A Delsarte–Yudin test of a regular simplex with 22 vertices with all antipodes as a ground state of exp(−4r²) on S²⁰

N = 44 classical particles lie on the unit sphere in ℝ²¹, and r is the chord between two. The energy E sums exp(−4r²) over all 946 pairs, and E₀ is its minimum. The candidate is the vectors in ℝ²² with 1 entry 21 and 21 entries −1, normalized, in the hyperplane of zero sum, together with their negatives.

Bounds are rounded outwards (lower ones down, upper ones up). Unlike other decimals, differences from a bound (also as percentages) use its printed value.

Each has squared length 462. Moving j of the positive entries, in C(1, j) C(21, j) ways, lowers the dot product by 484j, so the inner product of the unit vectors is 1 − (22/21)j. The negatives repeat each count with the opposite sign.

With t = x·y = 1 − r²/2, a pair has f(t) = exp(8t − 8). The zonal polynomials of S²⁰ are P₁ = t, P₂ = (21t² − 1)/20, P₃ = (23t³ − 3t)/20, P₄ = (575t⁴ − 138t² + 3)/440, … Decimals are calculated from unrounded values, and then rounded.
t | partners n | f | P₂ | P₃ | P₄
−1 | 1 | 1.1254×10⁻⁷ | 1 | −1 | 1
−1/21 | 21 | 0.00022919 | −1/21 | 65/9261 | 1189/194481
1/21 | 21 | 0.00049101 | −1/21 | −65/9261 | 1189/194481
So E/N = ½ Σ n f = 0.0075622. The candidate's structure factors S_k = 1 + Σ n P_k are S₁ = 0, S₂ = 0, S₃ = 0, S₄ = 20900/9261, so it's a 3-design. Any configuration's S_k are sums of squares, and for h = Σ c_k P_k,
2E/N = 44c₀ − h(1) + Σ n (f − h) + Σ_(k≥1) c_k S_k.
A bound needs h ≤ f and c₁, c₂, … ≥ 0.

Interpolating f at its own −1, −1/21, −1/21, 1/21, 1/21 gives Newton coefficients 1.1254×10⁻⁷, 0.00024053, 0.0016726, 0.0075797, 0.020488, and h = 0.00098174 + 0.0064715 P₁ + 0.015067 P₂ + 0.025255 P₃ + 0.015678 P₄. It proves E₀/N ≥ −0.01013, and misses the candidate by (c₄S₄)/2 ≈ 0.0177.

In an ideal 3-design, the 43 partners would have Σt = −1, Σt² = 23/21, Σt³ = −1. Gauss quadrature puts them at the roots of 231t² + 210t − 1, that is at −0.9138, 0.0047, with weights 1.31, 41.69. Let h touch f nearby. The divided differences of f at −6/7, −6/7, 0, 0 are
order 0: 3.5288×10⁻⁷, 3.5288×10⁻⁷, 0.00033546, 0.00033546
order 1: 2.8230×10⁻⁶, 0.00039096, 0.0026837
order 2: 0.00045283, 0.0026749
order 3: 0.0025924
Newton's products expand as
t + 6/7 = 6/7 + P₁
(t + 6/7)² = 115/147 + (12/7) P₁ + (20/21) P₂
(t + 6/7)²t = 4/49 + (975/1127) P₁ + (80/49) P₂ + (20/23) P₃
So h = 0.00056865 + 0.0030218 P₁ + 0.0046637 P₂ + 0.0022542 P₃. The slack f − h = (t + 6/7)²t² f⁽⁴⁾(ξ)/24 is nonnegative, like every derivative of f. Hence E₀/N ≥ (44c₀ − h(1))/2 ≈ (44 × 0.00056865 − 0.010508)/2, and
0.007256 ≤ E₀/N ≤ 0.007563.

These bounds differ by 0.000307, which is 4.1% of the upper bound. Of the slack, 7.2% comes from t = −1, 36.7% from t = −1/21 and 56.1% from t = 1/21. The best of 100 numerical descents has the candidate's energy, to 0.01% of the gap, so its optimality is left open here.

Lower degrees give 0.0059 (degree 1, contacts at −0.023) and 0.00715 (degree 2, contacts at −1, 0.002).